Four bosons on a ring with a barrier

Four bosons (ħ = m = 1) move in the continuum on a ring of circumference 16, with −8 ≤ x ≤ 8, in the potential v(x) = 2χ[−0.5, 0.5], where χ is 1 on its interval and 0 elsewhere. They have the Rydberg-dressed repulsion w(r) = 2/[1 + r⁶] along the chord r = (16/π)|sin(πΔx/16)|. E is the lowest level without flux. What does a flux Φ of half a quantum do?

Bounds, including those on one-particle levels, are rounded outwards (lower ones down, upper ones up). Gaps come from the printed numbers.

The lowest one-particle levels are:
Φ | orbital | free wavenumber | energy to first order in v | certified at least
0 | 1 | 0 | 0 + 0.125 | 0.018
0 | 2, 3 | ±(1/8)π | 0.077 + 0.125 ± 0.122 | 0.079, 0.166
0 | 4, 5 | ±(1/4)π | 0.308 + 0.125 ± 0.113 | 0.317, 0.460
½ | 1, 2 | ±(1/16)π | 0.019 + 0.125 ± 0.124 | 0.019, 0.074
Dropping w gives E ≥ 4 × 0.018 = 0.072.

A preliminary trial state gives E ≤ 0.72. Bazley's inequality w ≥ P[P(w + c)⁻¹P]⁻¹P − c holds for any projection P and shift c > 0. If P keeps the orbital products with energy under the cutoff 0.72 + 6c, all others stay at or above 0.72, and a finite matrix gives the bound. Projected singly, the pairs in the orbitals (1,1,1,1), even or odd under exchange, would trade means for harmonic means:
pair | number | ⟨w⟩ | 1/⟨1/(w + 0.1)⟩ − 0.1
(1,1) even | 6 | 0.384 | 0.043
First order is about 0.072 + 6 × 0.384 ≈ 2.376. The cutoff 1.32 keeps 90 states and gives 0.499. The best trial state's main configurations in the first eight orbitals have these uncertified weights.
orbitals | energy | in that matrix's lowest state | in the best trial state
(1,1,1,3) | 3 × 0.018 + 0.166 = 0.220 | 0.2532 | 0.1962
(1,1,1,1) | 4 × 0.018 = 0.072 | 0.3840 | 0.1684
(1,1,2,2) | 2 × 0.018 + 2 × 0.079 = 0.194 | 0.1418 | 0.1241
(1,2,3,4) | 0.018 + 0.079 + 0.166 + 0.317 = 0.580 | 0.0425 | 0.0687
(1,3,3,3) | 0.018 + 3 × 0.166 = 0.516 | 0.0393 | 0.0563
(1,1,4,4) | 2 × 0.018 + 2 × 0.317 = 0.670 | 0.0273 | 0.0487
(2,2,2,2) | 4 × 0.079 = 0.316 | 0.0211 | 0.0399
all others | – | 0.0908 | 0.2977

Rayleigh–Ritz gives upper bounds, and gaps are relative to w's effect, 0.595.
c | cutoff | states | lower | upper | gap | time
0.1 | 1.32 | 90 | 0.49 | 0.80 | 52% | 60 ms
0.3 | 2.52 | 302 | 0.632 | 0.673 | 6.9% | 0.13 s
0.7 | 4.92 | 1085 | 0.6611 | 0.6674 | 1.1% | 1.0 s
So 0.6611 ≤ E ≤ 0.6674. The trial state has ⟨Σw⟩ ≈ 0.183 and largest natural occupations 2.183, 0.781, 0.519, 0.327.

The same method encloses the other state.
state | bound without w | main orbitals and weight | lower | upper | minus E
lowest level at Φ = ½ | 0.076 | (1,1,1,3), 17% | 0.6746 | 0.6806 | [0.0072, 0.0195]
The flux raises the ground state by between 0.0072 and 0.0195.

Other repulsions give:
w | ground state at Φ = 0 | at Φ = ½ | shift
0.2/[1 + r⁶] | [0.2380, 0.2405] | [0.2491, 0.2515] | [0.0086, 0.0135]
0.5/[1 + r⁶] | [0.3800, 0.3878] | [0.3946, 0.4019] | [0.0068, 0.0219]
1/[1 + r⁶] | [0.519, 0.531] | [0.534, 0.546] | [0.003, 0.027]
3/[1 + r⁶] | [0.725, 0.739] | [0.727, 0.752] | [−0.012, 0.027]